Delsarte–Yudin bounds for 62 particles on the sphere S³ with the flat-topped repulsion exp(−(r/0.8)⁴)

N = 62 classical particles lie on the unit sphere in ℝ⁴, and r is the chord between two. The energy E sums exp(−(r/0.8)⁴) over all 1891 pairs, and E₀ is its minimum. Particles may coincide.

Bounds are rounded outwards (lower ones down, upper ones up). Gaps and the slack on the trial come from the printed bounds.

Write exp(−(r/0.8)⁴) as f(t), with t = x·y = 1 − r²/2. The zonal polynomials of S³ are P₁ = t, P₂ = (4t² − 1)/3, P₃ = 2t³ − t, P₄ = (16t⁴ − 12t² + 1)/5, P₅ = (16t⁵ − 16t³ + 3t)/3, … By the addition theorem, each structure factor S_k = 1 + (1/31) Σ_pairs P_k(t) is a sum of squares. For h = Σ c_k P_k,
E = 1922 c₀ − 31 h(1) + Σ_pairs (f − h) + 31 Σ_(k≥1) c_k S_k,
so E₀ ≥ 1922 c₀ − 31 h(1) if h ≤ f and c₁, c₂, … ≥ 0. Numerically f = 0.0937 + 0.288 P₁ + 0.407 P₂ + 0.344 P₃ + 0.147 P₄ − 0.0454 P₅ − 0.131 P₆ − 0.108 P₇ + … The negative P₅ term rules out h = f.

Linear programs find h, and interval arithmetic proves h ≤ f. The dual optimum (uncertified) gives a particle w partners at each contact point t, and its first negative S_k shows the least degree worth trying next.
degree | t (w) with w ≥ 0.01 | f(t) | lower bound | next S_k ≤ −0.002 (k ≤ 20) | seconds
1 | −0.016 (61) | 4×10⁻⁵ | 0.07 | S₂ = −19 | 0.05
2 | −1 (12), 0.225 (49) | <10⁻¹², 0.003 | 4.3 | S₃ = −21 | 0.05
3 | −0.514 (29.9), 0.461 (31.1) | 2×10⁻¹⁰, 0.059 | 56.5 | S₄ = −10 | 0.04
4 | −1 (3.4), −0.377 (29.3), 0.442 (26.6), 1 (1.7) | <10⁻¹², 9×10⁻⁹, 0.048, 1 | 92.34 | S₅ = −2.7 | 0.05
5 | −1 (3.1), −0.408 (27.9), 0.408 (27.9), 1 (2.1) | <10⁻¹², 4×10⁻⁹, 0.033, 1 | 93.40 | – | 0.07

The best of 300 descents puts the particles on 20 sites, to within r = 0.02: 2 sites holding 4 and 18 sites holding 3. Between sites t runs from −1 to 0.459. Its S_k start 0.015, 0.018, 0.018, 0.41, 0.11, 14, 0.067. Its verified energy gives 93.40 ≤ E₀ ≤ 97.44. Random positions average 177.15, so the correlation energy (the amount that the upper bound saves) is 79.71. Relative to the correlation energy, the gap is 122% at degree 1, 117% at 2, 51% at 3, 6.4% at 4 and 5.1% at 5.

A short certificate is exactly
h = 0.0645 + 0.211 P₁ + 0.304 P₂ + 0.265 P₃ + 0.131 P₄ + 0.024 P₅,
with h ≤ f proved on 14 subintervals. It has h(1) = 0.9995 against f(1) = 1, so E₀ ≥ 92.98. Its slack on the trial is 4.46. From unrounded values, the S_k supply 48.6% of that, including S₁ (2.2%), S₂ (3.7%), S₃ (3.3%) and S₄ (37.5%). The table shares out the rest, assigning the trial's pairs to the nearest local minimum of f − h.
t | P₁, P₂, P₃, P₄, P₅ | f | h | pairs | share of slack
−1 | −1, 1, −1, 1, −1 | <10⁻¹² | −0.0005 | 96 | 1.2%
−0.405 | −0.405, −0.115, 0.272, −0.108, −0.109 | 4×10⁻⁹ | −0.0004 | 864 | 15.5%
0.408 | 0.408, −0.111, −0.272, −0.111, 0.106 | 0.0326 | 0.0326 | 865 | 34.0%
1 | 1, 1, 1, 1, 1 | 1.0000 | 0.9995 | 66 | 0.7%

The same h gives E₀ ≥ 0.03225N² − 0.49975N for every N.
N | lower | trial's sites × occupancy | upper
60 | 86.11 | 2×4 + 16×3 + 2×2 | 91.14
61 | 89.51 | 2×4 + 17×3 + 1×2 | 94.31
62 | 92.98 | 2×4 + 18×3 | 97.44
63 | 96.51 | 3×4 + 17×3 | 101.48
64 | 100.11 | 4×4 + 16×3 | 105.35

Must particles come close? If all pairs have r ≥ r₀, h ≤ f is only needed there, and degree 20 gives E ≥ 93.70 for r₀ = 0.05, E ≥ 94.61 for r₀ = 0.1 and E ≥ 100.46 for r₀ = 0.2. The last exceeds the upper bound, so every ground state has a pair with r < 0.2.